The one-dimensional soft-Coulomb model of [H–Li–H–H]²⁺

Four electrons on a continuous line repel by w(r) = 1/√(r² + 1), in atomic units. Fixed nuclei of charges 1, 3, 1 and 1 at x = −3.5, −2, −0.5 and 3.5 attract each with v(x) = −1/√((x + 3.5)² + 1) − 3/√((x + 2)² + 1) − 1/√((x + 0.5)² + 1) − 1/√((x − 3.5)² + 1). E is the lowest singlet, and E′ the lowest triplet. Nuclear repulsion is not included.

Bounds, including those on v, orbital energies and Onsager's cost, are rounded outwards (lower ones down, upper ones up). Gaps and the percentage recovered come from the printed numbers.

Cutting the line at ±12 with Neumann conditions can only lower E, and v ≥ −0.567 outside. With one, two, three or four electrons out there, their repulsion dropped and the rest bounded as below, the energy is at least −8.285 − 0.567 = −8.852, −6.616 − 2 × 0.567 = −7.750, −3.690 − 3 × 0.567 = −5.391 or −4 × 0.567 = −2.268. So a lower bound for |x| < 12 holds on the whole line, up to −8.852.

At the nuclei, v(−3.5) = −1 − 3/√3.25 − 1/√10 − 1/√50 = −3.122, v(−2) = −1/√3.25 − 3 − 1/√3.25 − 1/√31.25 = −4.288, v(−0.5) = −1/√10 − 3/√3.25 − 1 − 1/√17 = −3.223 and v(3.5) = −1/√50 − 3/√31.25 − 1/√17 − 1 = −1.921. Inside the cuts, orbitals 1 to 4 have energies of at least −3.690, −2.770, −2.139, −1.728. Dropping w gives E ≥ −2 × 3.690 − 2 × 2.770 = −12.920.

Onsager: w is positive definite, so the four electrons with countercharges 0.9, 1.3, 1.1 and 0.4 at −3.5, −2, −0.5 and 3.5 have energy ≥ 0, self-terms included. In place of their repulsion, v becomes −0.1/√((x + 3.5)² + 1) − 1.7/√((x + 2)² + 1) + 0.1/√((x + 0.5)² + 1) − 0.6/√((x − 3.5)² + 1), at a cost of ½(4 + 0.9² + 1.3² + 1.1² + 0.4²)w(0) + 2.6w(1.5) + 0.99w(3) + 0.44w(4) + 0.52w(5.5) + 0.36w(7) ≤ 5.941. The new levels inside the cuts give E ≥ −2 × 1.345 − 2 × 0.756 − 5.941 = −10.143, recovering 80% of w's effect (about 3.48).

A preliminary trial state gives E ≤ −9.43. Bazley's inequality w ≥ P[P(w + c)⁻¹P]⁻¹P − c holds for any projection P and shift c > 0. If P keeps the orbital products with energy under the cutoff −9.43 + 6c, all others stay at or above −9.43, and a finite matrix gives the bound. Projected singly, the pairs in the orbitals (1,1,2,2), even or odd under exchange, would trade means for harmonic means:
pair | number | ⟨w⟩ | 1/⟨1/(w + 0.1)⟩ − 0.1
(1,1) even | 1 | 0.784 | 0.737
(1,2) odd | 3 | 0.636 − 0.102 ≈ 0.534 | 0.493
(1,2) even | 1 | 0.636 + 0.102 ≈ 0.738 | 0.677
(2,2) even | 1 | 0.606 | 0.507
First order is about −12.920 + 0.784 + 3 × 0.534 + 0.738 + 0.606 ≈ −9.190. The cutoff −8.83 keeps 127 singlets and gives −9.452. The best trial state's main configurations in the first eight orbitals have these uncertified weights.
orbitals | energy | in that matrix's lowest state | in the best trial state
(1,1,2,2) | −2 × 3.690 − 2 × 2.770 = −12.920 | 0.6227 | 0.6215
(1,1,2,4) | −2 × 3.690 − 2.770 − 1.728 = −11.878 | 0.2849 | 0.2834
(1,1,2,3) | −2 × 3.690 − 2.770 − 2.139 = −12.289 | 0.0291 | 0.0290
(1,2,2,3) | −3.690 − 2 × 2.770 − 2.139 = −11.369 | 0.0261 | 0.0273
(1,1,3,3) | −2 × 3.690 − 2 × 2.139 = −11.658 | 0.0194 | 0.0195
(1,1,4,4) | −2 × 3.690 − 2 × 1.728 = −10.836 | 0.0049 | 0.0051
(1,2,3,4) | −3.690 − 2.770 − 2.139 − 1.728 = −10.327 | 0.0035 | 0.0039
all others | – | 0.0094 | 0.0103

Rayleigh–Ritz with walls at ±12 gives upper bounds, and gaps are relative to w's effect, 3.48.
c | cutoff | Neumann states | lower | upper | gap | time
0.1 | −8.83 | 127 | −9.452 | −9.436 | 0.46% | 80 ms
0.3 | −7.63 | 360 | −9.4432 | −9.4379 | 0.15% | 0.16 s
0.5 | −6.43 | 879 | −9.4406 | −9.4383 | 0.066% | 0.46 s
At the fixed cutoff −7.63, c = 0.015 gives −9.4465, c = 0.15 gives −9.4445, c = 0.3 gives −9.4432 and c = 0.33 gives only the omitted states' −7.63 − 6 × 0.33 = −9.61. Altogether −9.4406 ≤ E ≤ −9.4383.

The same method encloses the other state.
state | bound without w (inside the cuts) | main orbitals and weight | lower | upper | minus E
lowest triplet | −12.289 | (1,1,2,4), 49% | −9.3364 | −9.3341 | [0.1019, 0.1065]

Moving the four nuclei gives:
spacings | nuclear repulsion | that plus E | E′ − E
0.5, 0.5, 3 | 7.4566 | [−3.4114, −3.4082] | [0.1861, 0.1967]
1, 1, 3.5 | 5.7943 | [−4.3533, −4.3505] | [0.1271, 0.1364]
1.5, 1.5, 4 | 4.56504 | [−4.8756, −4.8732] | [0.1019, 0.1065]
2, 2, 4.5 | 3.7158 | [−5.0859, −5.0812] | [0.0732, 0.0827]
3, 3, 5.5 | 2.6778 | [−5.1616, −5.1546] | [0.0229, 0.0371]
The total falls at each step outwards.